Bounds on the spread of a π₁ hole in 1H-1,2,3-triazole

1H-1,2,3-Triazole, C₂H₃N₃, is the planar ring NH–N–N–CH–CH, numbered 1 to 5 in that order. The ring atoms lie on a circle in the yz plane, with z pointing from its centre to N1 and numbers increasing from +z towards +y, and outside bonds are radial. It has N1–N2 = 1.34, N2–N3 = 1.29, N3–C4 = 1.36, C4–C5 = 1.38, C5–N1 = 1.35, N–H = 1.01 and C–H = 1.09 Å. Ĥ is the Coulomb Hamiltonian of 6 π electrons (30 more are frozen) in 5 orbitals: π₁² π₂² π₃² of Hartree–Fock (RHF) in cc-pVDZ, and the 2 virtual π combinations closest to the STO-3G space. Its rounded integrals define a finite-basis problem, not the continuum one. Energies are in eV, with totals counted from E(RHF) = −240.786 Eh. The Fock levels are π₁ −17.43 (38% on N1), π₂ −11.49 (41% on N3), π₃ −9.70 (36% on C4), π₄ 6.21 (37% on N2) and π₅ 8.66 (45% on C4). Percentages are uncertified weights of orbitals on atoms and, below, of vectors in excitations i → a of the RHF determinant (only the largest are listed).

ψ is the lowest of 50 ¹A′ states (in Cs). An electron is suddenly removed from π₁. Bound the probability F(t) that the ion is left less than t above ψ, from k Lanczos steps on the normalized hole state. Their diagonal and off-diagonal elements a_k and b_k are fixed by its first 2k energy moments (ψ comes from an untimed, verified diagonalization). Bounds are rounded outwards. Widths are taken from the printed bounds; other table entries, intermediate steps and diagnostics use unrounded values.

The π₁ spin orbital has occupation 0.9882, and its hole spreads over 75 ²A″ states with mean a₁ = 17.656, against Koopmans' 17.43. The variance, b₁² = 3.914², is 28% π₂² → π₄, 15% π₃² → π₄ and 14% π₁ π₂ → π₄. By Cantelli, F(14) ≤ 3.914²/(3.914² + 3.656²) ≈ 0.535 and F(26) ≥ 8.344²/(3.914² + 8.344²) ≈ 0.819.

With a₂ = 22.923 and b₂ = 7.009, the orthonormal polynomials at t = 20 are p₁ = 2.344/3.914 = 0.5989 and p₂ = (−2.923×0.5989 − 3.914)/7.009 = −0.8082. So a line at 20 can hold at most 1/(1 + 0.5989² + 0.8082²) ≈ 0.498. It does so when the Lanczos matrix is extended to 3×3 with the diagonal element 20 − 7.009×0.5989/(−0.8082) ≈ 25.2, which gives the rounded weights 0.4683 at 14.1, 0.4971 at 20 and 0.0347 at 31.6. By the Chebyshev–Markov–Stieltjes inequalities, its weight below t, without and with that line, encloses the true one: F(20) is in [0.468, 0.966]. No gap is needed.

The chain goes on with (a, b) = (35.1, 10.6), (41.3, 12.8), …, and 32 steps take 3 ms. The table bounds F(t), and its last row the most that any cell of a fine partition of the energy axis can hold:
t | k = 1 | k = 2 | k = 4 | k = 8 | k = 16 | k = 32
14 | [0, 0.535] | [0, 0.441] | [0, 0.299] | [0, 0.184] | [0.001, 0.005] | [0.001, 0.002]
16 | [0, 0.849] | [0.001, 0.836] | [0.255, 0.682] | [0.439, 0.625] | [0.564, 0.571] | [0.566, 0.567]
17 | [0, 0.973] | [0.065, 0.898] | [0.411, 0.713] | [0.527, 0.639] | [0.565, 0.578] | [0.566, 0.567]
18 | [0.007, 1] | [0.208, 0.927] | [0.482, 0.755] | [0.556, 0.662] | [0.566, 0.638] | [0.579, 0.632]
19 | [0.105, 1] | [0.353, 0.948] | [0.522, 0.815] | [0.570, 0.708] | [0.614, 0.659] | [0.639, 0.647]
20 | [0.263, 1] | [0.468, 0.966] | [0.550, 0.895] | [0.580, 0.807] | [0.634, 0.679] | [0.645, 0.650]
22 | [0.551, 1] | [0.624, 0.991] | [0.639, 0.986] | [0.696, 0.975] | [0.800, 0.963] | [0.895, 0.946]
26 | [0.819, 1] | [0.824, 1] | [0.910, 0.996] | [0.940, 0.989] | [0.964, 0.980] | [0.969, 0.977]
any one line | ≤ 1 | ≤ 0.86 | ≤ 0.64 | ≤ 0.60 | ≤ 0.57 | ≤ 0.57

Diagonalization (uncertified) finds the main lines 0.57 at 14.68 (53% π₁ hole), 0.064 at 17.99 (44% π₃² → π₄), 0.26 at 21.36 (26% π₂ π₃ → π₅) and 0.038 at 22.14 (20% π₃² → π₅). The widest interval left, at t = 18, is 0.01 eV from the line at 17.99. By k = 32, at least 43% of the π₁ hole is provably outside its strongest line.

For each hole, the same bounds on F at a window's two ends bound the weight in it:
hole | occupation | a₁ | b₁ | k | heaviest Ritz line | window | weight in it
π₁ | 0.988 | 17.66 | 3.91 | 32 | 0.565 at 14.68 | 13 to 17 | [0.565, 0.566]
π₂ | 0.976 | 12.01 | 3.90 | 32 | 0.904 at 10.90 | 9 to 13 | [0.909, 0.910]
π₃ | 0.969 | 10.34 | 3.13 | 32 | 0.933 at 9.59 | 8 to 12 | [0.935, 0.936]